Hydrogen in a hard sphere with an axial octupole

In atomic units and without spin, H = ½p² − 1/r + 0.08(2z³ − 3x²z − 3y²z) in the continuum ball r < 3, with ψ = 0 at its wall. Enclose E, the lowest level with L_z = 0. Levels are counted within that sector.

Bounds are rounded outwards (lower ones and floors down, upper ones up). Gaps come from the printed numbers.

Split off U = 0.08(2z³ − 3x²z − 3y²z), which is at least −4.32 in the ball. The rest separates, and local energies bound its first levels:
level | orbital | at least | with U = −4.32
1 | 1s | −0.424 | −4.744
2 | 2p | 0.481 | −3.839
3 | 2s | 1.111 | −3.209
4 | 3d | 1.292 | −3.028
5 | 4f | 2.203 | −2.117
6 | 3p | 2.516 | −1.804
7 | 5g | 3.237 | −1.083
8 | 3s | 3.734 | −0.586
9 | 4d | 3.909 | −0.411
10 | 6h | 4.398 | 0.078
11 | 5f | 5.405 | 1.085
12 | 7i | 5.689 | 1.369

Try f = (3 − r)Y(0, 0), where Y(ℓ, m) are normalized spherical harmonics with Condon–Shortley signs.
  (2z³ − 3x²z − 3y²z)Y(0, 0) = r³[(2√7/7)Y(3, 0)], and ⟨r³⟩ = 135/28.
With ⟨½p²⟩ = 5/9 and ⟨1/r⟩ = 5/6, E ≤ 5/9 − 5/6 ≤ −0.277, and the variance is 0.4548. Temple's bound E ≥ ⟨H⟩ − variance/(ρ − ⟨H⟩) needs a floor ρ under level 2 but above ⟨H⟩, and −3.839 is too low.

To raise it, replace U by sU − 4.32(1 − s), so that every level rises with s. A floor ρ for one level then stays valid at larger s. There, each negative root of (H − ρ)v = μ(H − ρ)²v in a basis gives a floor ρ + 1/μ for one of the levels below (Lehmann). With 105 polynomials, and each s chosen beforehand from their Ritz values:
s | floor used | new floors, from level 1 | seconds, given the matrices
0.05 | 1.369 for level 12 | −4.529, −3.624, −2.993, −2.812, −1.901, −1.589, −0.867, −0.370, −0.196, 0.295, 1.300 | 0.004
0.25 | 1.300 for level 11 | −3.666, −2.773, −2.143, −1.953, −1.034, −0.740, 0.005, 0.491, 0.651, 1.172 | 0.004
0.35 | 1.172 for level 10 | −3.236, −2.355, −1.724, −1.526, −0.600, −0.322, 0.445, 0.919, 1.067 | 0.004
0.45 | 0.919 for level 8 | −2.806, −1.941, −1.311, −1.099, −0.165, 0.093, 0.886 | 0.004
0.6 | 0.886 for level 7 | −2.162, −1.329, −0.701, −0.457, 0.485, 0.711 | 0.004
0.8 | 0.485 for level 5 | −1.306, −0.533, 0.096, 0.399 | 0.003
0.85 | 0.399 for level 4 | −1.092, −0.338, 0.293 | 0.003
1 | 0.293 for level 3 | −0.453, 0.239 | 0.003
With ρ = 0.239 as the floor for level 2, the single function f gives E ≥ −0.2778 − 0.4548/0.5168 ≥ −1.16. Three orthogonal functions, each normalized, do better:
function | row of H | row of H² | coefficient
(3 − r)Y(0, 0) | −0.278, 0.441, 0.402 | 0.5319, 0.7037, 1.1668 | 15
(3 − r)(r − 3/2)Y(0, 0) | 0.441, 1.167, 0.532 | 0.7037, 3.4591, 2.9690 | −3
r³(3 − r)Y(3, 0) | 0.402, 0.532, 2.597 | 1.1668, 2.9690, 13.0938 | −1
That mixture has ⟨H⟩ ≈ −98.008/235 ≈ −0.417, ⟨H²⟩ ≈ 83.3802/235 ≈ 0.3548 and variance 0.181, so −0.70 ≤ E ≤ −0.41.

Lehmann's lower bound is Temple's for the best mixture. Here it and Ritz's upper bound use polynomials in r, x, y and z that vanish at the wall, and Δ ≈ 0.692 is the distance to level 2.
degree | functions | Lehmann from 0.239 | Ritz | gap/Δ | seconds, given the matrices
1 | 1 | −1.16 | −0.27 | 1.3 | 0.002
2 | 3 | −0.74 | −0.40 | 0.49 | 0.003
3 | 6 | −0.523 | −0.422 | 0.15 | 0.003
4 | 10 | −0.486 | −0.447 | 0.056 | 0.003
5 | 15 | −0.4563 | −0.4516 | 0.0068 | 0.003
7 | 28 | −0.4540 | −0.4523 | 0.0025 | 0.003
9 | 45 | −0.452557 | −0.452493 | 9.2e-5 | 0.004
11 | 66 | −0.4525035 | −0.4524995 | 5.8e-6 | 0.005
14 | 105 | −0.452499709 | −0.452499667 | 6.1e-8 | 0.007
The first floor, −3.839, is below E itself.

The best function has ⟨2z³ − 3x²z − 3y²z⟩ ≈ −0.831 (f has 0), and its largest weights are 0.9864 on Y(0, 0), 0.0122 on Y(3, 0), 7.4e-4 on Y(2, 0), 3.3e-4 on Y(1, 0) and 1.9e-4 on Y(4, 0) (uncertified).

Scaling the applied field:
factor | steps in s | level 2's floor before | after | lower | upper
0.1 | 1 | 0.049 | 0.479 | −0.42422 | −0.42421
0.3 | 3 | −0.815 | 0.461 | −0.42624 | −0.42623
0.7 | 7 | −2.543 | 0.368 | −0.43693 | −0.43692
1 | 8 | −3.839 | 0.239 | −0.45250 | −0.45249
At factor 1.3 no bound was found.